Bounds from closed walks for the attractive Hubbard model on the square lattice of plaquettes at n = 1

Spin-½ electrons move on an infinite two-dimensional lattice with sites A, B, C and D in each cell. Each cell's bonds, with the far end's cell offset in brackets, are of two types:
  α (in plaquettes): A–B, A–C, B–D, C–D, with t = 1
  β (between plaquettes): B–A(1,0), D–C(1,0), C–A(0,1), D–B(0,1), with t = 0.7
Each site has four bonds.

  H = −Σ_bonds t T_ij + Σ_sites U d_i,

with T_ij = Σ_σ (c†_iσ c_jσ + h.c.), n_i = n_i↑ + n_i↓ and d_i = n_i↑ n_i↓. Here U = −6. There is n = 1 electron per site, and e is the ground-state energy per site. What do closed walks prove about e and ⟨d⟩?

Bounds are rounded outwards (lower ones down, upper ones up). Gaps come from the printed bounds, as does the percentage after “at least”, which is rounded down.

The Langer–Mattis bound. The lattice is bipartite, with A and D on one side and B and C on the other, so averaging over particle–hole conjugation makes every ⟨n_iσ⟩ = ½. Then b_iσ = (2n_i,−σ − 1)c_iσ has {b, b†} = 1 and ⟨{c, b†}⟩ = 0, so c and b obey Pauli's principle as two orbitals would. Since d = (c†b + b†c)/4 + n_σ/2, H is quadratic in them apart from U/4 per site, and a level ε of the hopping matrix gives the block [[ε, −0.75], [−0.75, 0]] for each spin. Filling the negative levels gives
  e ≥ −1.5 − avg √(ε² + 2.25),
where avg is the mean over that matrix's spectrum. The Fermi sea in a staggered potential ±Δ, averaged over its sign, has ⟨d_i⟩ = ¼ + m_i², m_i being its staggered shift of ⟨n_i↑⟩. With |U|m² ≥ 2Δm − Δ²/|U|,
  e ≤ −1.5 + Δ²/6 − avg √(ε² + Δ²).

At wave vector k the levels solve ε⁴ − (5.96 + 2.8 cos k₁ + 2.8 cos k₂)ε² + 1.96 + 0.98 cos 2k₁ − 1.96 cos(k₁ + k₂) − 1.96 cos(k₁ − k₂) + 0.98 cos 2k₂ = 0. Let w count the walks of j steps to each site, weighted by the product of their t. Then Σw², averaged over the start, is M_2j = avg ε^2j.
  From A (and likewise B, C and D), by j:
    1: 1 on B, C; 0.7 on B(−1,0), C(0,−1). Σw² = 2.98.
    2: 2.98 on A; 2 on D; 1.4 on D(−1,0), D(0,−1); 0.98 on D(−1,−1); 0.7 on A(−1,0), A(0,−1), A(0,1), A(1,0). Σw² = 19.7208.
    3: 6.45 on B, C; 4.872 on B(−1,0), C(0,−1); 2.1 on C(−1,0), B(0,−1), B(0,1), C(1,0); 1.47 on B(−1,−1), C(−1,−1), B(−1,1), C(1,−1); 0.7 on C(0,1), B(1,0); 0.49 on B(−2,0), C(0,−2). Σw² ≈ 158.42.
    4: 19.7208 on A; 15.84 on D; 12.516 on D(−1,0), D(0,−1); 9.7608 on D(−1,−1); 8.344 on 4 sites; 2.94 on 4 sites; 2.8 on D(0,1), D(1,0); 1.96 on 4 sites; 1.372 on D(−2,−1), D(−1,−2); 0.49 on 4 sites. Σw² ≈ 1397.2.
Carried on to j = 6, this gives M_2 = 2.98, M_4 = 19.7208, M_6 ≈ 158.42, M_8 ≈ 1397.2, M_10 ≈ 13039 and M_12 ≈ 126360. Numbers marked ≈ are rounded from exact fractions, which the later steps use.

In x = ε², the square root has negative even derivatives and positive odd ones. So Gauss's quadrature overestimates its mean, and Radau's, with an extra node at x = 0, underestimates it.
  One Gauss node, at M_2: e ≥ −1.5 − √(2.98 + 2.25) ≥ −3.7870.
  One Radau node, at M_4/M_2 ≈ 6.6177 with weight M_2²/M_4 ≈ 0.45031, and Δ = 2.6: −1.5 + 169/150 − (0.54969) × 2.6 − (0.45031)√(6.6177 + 6.76) gives e ≤ −3.4495.
More nodes are zeros of the orthogonal polynomials P_(j+1) = εP_j − a_j P_(j−1), with a_j = 2.98, 27101/7450, ≈2.5751, ≈3.3036, ≈2.8009, ≈2.8147. An equation with ≈ has rounded coefficients, and the nodes solve the exact one. Each sum is of weight × square root, and its bound is certified from unrounded values.
  Gauss, to M_6: x² − 9.1928x + 7.6737 ≈ 0 at 0.92855 and 8.26425; 0.72035 × 1.78285 + 0.27965 × 3.24257 ≈ 2.19106, so e ≥ −3.6911.
  Radau, to M_8, Δ = 2.6: x² − 12.496x + 29.536 ≈ 0 at 3.16535 and 9.33105; 0.40688 × 2.60000 + 0.41430 × 3.15045 + 0.17882 × 4.01137 ≈ 3.08043, so e ≤ −3.4537.
  Gauss, to M_10: x³ − 15.297x² + 55.285x − 21.494 ≈ 0 at 0.44106, 4.88940 and 9.96689; 0.57066 × 1.64045 + 0.30544 × 2.67197 + 0.12390 × 3.49527 ≈ 2.18533, so e ≥ −3.6854.
  Radau, to M_12, Δ = 2.6: x³ − 18.112x² + 90.458x − 104.63 ≈ 0 at 1.654912, 6.110478 and 10.346639; 0.323294 × 2.600000 + 0.347615 × 2.900847 + 0.236124 × 3.587545 + 0.092967 × 4.136017 ≈ 3.080561, so e ≤ −3.4538.
Walks of 16 steps give −3.6849 ≤ e ≤ −3.4538, and of 24 or 32 steps give −3.6848 ≤ e ≤ −3.4538, in <0.1 s. By Radau's rule the lower formula is at most −3.6847.

Anderson's bound instead spreads one cell of H − μN over equivalent terms of an operator h on the sites A00 B00 C00 D00 B01 C10, numbered from 1, and takes its lowest level over all particle numbers. Sites are named by position, so B10 is site B of cell (1,0). The best weights, at μ = −3, round to
  h = −0.62(T_12 + T_13)/2 − 3.38(T_24 + T_34)/2 − 2.8(T_45 + T_46)/2 − 0.89 d_1 − 3.31(d_2 + d_3)/2 − 18.78 d_4 − 1.02(d_5 + d_6)/2 + 0.44 n_1 + 1.66(n_2 + n_3)/2 + 9.39 n_4 + 0.51(n_5 + n_6)/2.
With 0, 1, 2, … electrons the lowest levels are about 0.00, −0.53, −2.74, −2.62, −2.974, −2.80, −2.970, −2.80, −2.965, −2.62, −2.74, −0.53, 0.00. The proved minimum gives e ≥ [−2.9744 − 3 × 4]/4 = −3.7436. A separate certificate, not shown, has less rounded coefficients, and its own minimum over all particle numbers gives −3.7424.
Below, U varies, and the best bounds' gap is relative to U/2 minus the upper bound.
U | Langer–Mattis | cluster | upper bound | gap
−1.5 | −1.8679 | −2.1163 | −1.7775 | 8.8%
−3 | −2.4304 | −2.6069 | −2.2508 | 24%
−6 | −3.6848 | −3.7424 | −3.4538 | 51%
−12 | −6.4314 | −6.3867 | −6.2422 | 60%
−24 | −12.2381 | −12.1800 | −12.1233 | 46%
The cluster is better at U = −12 and −24. At large |U| the two formulas tend to U/2 − 5.96/|U| and U/2 − 2.98/|U|.

At U = −6, a matrix-product state of bond dimension 120 on independent strips improves the upper bound to −3.4780, so at least 10% of the gap between the two 32-step bounds lies on the upper side. Thus −3.6848 ≤ e ≤ −3.4780. The lower bound comes from walks of 32 steps, by a separate certificate that is not shown. Since e is concave in U with slope ⟨d⟩, the chord to U = −1.5 gives ⟨d⟩ ≥ (−1.8679 + 3.4780)/4.5 ≥ 0.357, and that to U = −24 gives ⟨d⟩ ≤ (−3.4780 + 12.1800)/18 ≤ 0.484. Uncertified, the lower formula's slope is 0.437, and the best trial state has 0.441.